Ground-state bootstrap of a loop of three Josephson junctions

Superconducting islands 1 and 2 and the ground, 0, are joined by the junctions 1–0, 1–2 (area 0.75) and 2–0. A junction of the default area, 1, has capacitance C and Josephson energy 2, in units of e²/2C. A further capacitance 2C joins each of 1–0 and 2–0. H = 4nᵀc⁻¹n + V, where c is the capacitance matrix in units of C, nⱼ = −i ∂/∂φⱼ counts Cooper pairs, with no cut-off, and
  V = −2 cos φ₁ − 2 cos φ₂ − 1.5 cos(φ₁ − φ₂).
Bound the ground energy E₀ on both sides.

Bounds, including derived ones, are rounded outwards (lower ones down, upper ones up). Gaps and growth factors come from the printed numbers.

Here c = [3.75, −0.75; −0.75, 3.75], so the charging energy is (10n₁² + 4n₁n₂ + 10n₂²)/9. The ground state is invariant under (φ₁, φ₂) → (−φ₁, −φ₂) and (φ₁, φ₂) → (φ₂, φ₁). For an angle θ, write i[H, θ] = 2κm with [θ, m] = i, and V′ = i[m, V]. The stationarity of m sin tθ is the recursion 2κt⟨m cos tθ m⟩ = ⟨V′ sin tθ⟩ − ½κt³⟨cos tθ⟩. For instance, at t = 1:
  θ = φ₁: κ = 10/9, m = n₁ + 0.2n₂, V′ = 2 sin φ₁ + 0.4 sin φ₂ + 1.2 sin(φ₁ − φ₂)
    ⟨m cos θ m⟩ = 0.45 − 0.25⟨cos φ₁⟩ + 0.27⟨cos φ₂⟩ − 0.45⟨cos 2φ₁⟩ − 0.09⟨cos(φ₁ + φ₂)⟩ + 0.09⟨cos(φ₁ − φ₂)⟩ − 0.27⟨cos(2φ₁ − φ₂)⟩
  θ = φ₁ − φ₂: κ = 16/9, m = 0.5n₁ − 0.5n₂, V′ = sin φ₁ − sin φ₂ + 1.5 sin(φ₁ − φ₂)
    ⟨m cos θ m⟩ = (27 + 18⟨cos φ₁⟩ + 18⟨cos φ₂⟩ − 32⟨cos(φ₁ − φ₂)⟩ − 18⟨cos(2φ₁ − φ₂)⟩ − 18⟨cos(φ₁ − 2φ₂)⟩ − 27⟨cos(2φ₁ − 2φ₂)⟩)/128

For a real periodic F, H is the local energy ε = (H exp F)/exp F plus a positive form in the operators ∂ⱼ − ∂ⱼF. Take
  F = 0.8 cos φ₁ + 0.8 cos φ₂ + 0.4 cos(φ₁ − φ₂)
  ∂₁F = −0.8 sin φ₁ − 0.4 sin(φ₁ − φ₂)
  ∂₂F = −0.8 sin φ₂ + 0.4 sin(φ₁ − φ₂)
  ε = (−384 − 628 cos φ₁ − 628 cos φ₂ + 160 cos 2φ₁ + 64 cos(φ₁ + φ₂) − 419 cos(φ₁ − φ₂) + 160 cos 2φ₂ + 128 cos(2φ₁ − φ₂) + 128 cos(φ₁ − 2φ₂) + 64 cos(2φ₁ − 2φ₂))/450
A sum of squares proves ε ≥ −3.33, so E₀ ≥ −3.33. With more harmonics,
  F = 0.92 cos φ₁ + 0.92 cos φ₂ − 0.02 cos 2φ₁ + 0.61 cos(φ₁ − φ₂) − 0.02 cos 2φ₂ − 0.06 cos(2φ₁ − φ₂) − 0.06 cos(φ₁ − 2φ₂)
  ε = (−29020 − 30216 cos φ₁ − 30216 cos φ₂ + 9408 cos 2φ₁ + 4938 cos(φ₁ + φ₂) − 8614 cos(φ₁ − φ₂) + 9408 cos 2φ₂ − 920 cos 3φ₁ − 220 cos(2φ₁ + φ₂) + 5108 cos(2φ₁ − φ₂) − 220 cos(φ₁ + 2φ₂) + 5108 cos(φ₁ − 2φ₂) − 920 cos 3φ₂ + 20 cos 4φ₁ − 2972 cos(3φ₁ − φ₂) + 8 cos(2φ₁ + 2φ₂) + 5778 cos(2φ₁ − 2φ₂) − 2972 cos(φ₁ − 3φ₂) + 20 cos 4φ₂ + 108 cos(4φ₁ − φ₂) − 2160 cos(3φ₁ − 2φ₂) − 2160 cos(2φ₁ − 3φ₂) + 108 cos(φ₁ − 4φ₂) + 189 cos(4φ₁ − 2φ₂) + 270 cos(3φ₁ − 3φ₂) + 189 cos(2φ₁ − 4φ₂))/22500
Now ε ≥ −3.14, so E₀ ≥ −3.14.

At level L, an operator O combines products of up to L of V's exponentials, and of up to L − 1 with one nⱼ. Every state has ⟨O†O⟩ ≥ 0, and the ground state is stationary and has ⟨O†[H, O]⟩ ≥ 0 too. The least and greatest ⟨H⟩ that they allow bound E₀, by exactly checked semidefinite duals. The gap is from the lower bound to the best trial energy, relative to the zero-point energy, E₀ − min V ≈ 2.47.

L | operators | lower, from ⟨O†O⟩ alone | lower | upper | gap | seconds
1 | 9 | −3.28 | −3.23 | none | 0.081 | 0.1
2 | 33 | −3.049 | −3.0341 | −2.38 | 0.0019 | 0.2
3 | 75 | −3.0329 | −3.029540 | −2.976 | 3.1×10⁻⁵ | 1
4 | 135 | −3.03039 | −3.0294647 | −3.006 | 5.3×10⁻⁷ | 8

Trial states give E₀ ≤ −2.92 (a product state) and E₀ ≤ −3.0294634 (all |nⱼ| ≤ 15). With constraints left out at level 2:

restriction | lower | distance from the best trial energy grows by
no exponential multiplies an nⱼ | −3.080 | ×11
only multiples of one term's angle | −3.0353 | ×1.3
⟨O†[H, O]⟩ ≥ 0 only at level 1, stationarity kept | −3.049 | ×4.2
no product of two exponentials | −3.054 | ×5.3
no new operator uses φ₁ or φ₂ | −3.120 | ×20

The constraints bound other means too. The last two columns are uncertified.

mean of | certified at level 2, with ⟨H⟩ ≤ the trial energy | an optimum of ⟨O†O⟩ ≥ 0 at level 1 | product state
cos φ₁ | [0.7753, 0.7803] | 0.78 | 0.79
cos(φ₁ − φ₂) | [0.7019, 0.7096] | 0.71 | 0.62
n₁² | [0.539, 0.554] | 0.43 | 0.53
n₁n₂ | [−0.1714, −0.1628] | −0.13 | 0 within 10⁻⁴

O = −sin φ₁ − sin φ₂ has zero mean, ⟨O[H, O]⟩ ≤ 1.8 and ⟨O²⟩ ≥ 0.811, so E₁ − E₀ ≤ 2.220 (diagonalization gives 2.032). With a flux phase of π/2 on junction 1–2 instead, level 2 and a trial state put E₀ in [−2.5111, −2.5073], higher by at least 0.518. With a flux phase of π on junction 1–2 instead, level 2 and a trial state put E₀ in [−1.4949, −1.4928], higher by at least 1.53. Second-order perturbation theory gives −4.23, which is provably too low. The harmonic approximation min V + ½Σω, with min V ≈ −5.5 and ω ≈ 2.31, 2.98, gives −2.855, which is provably too high.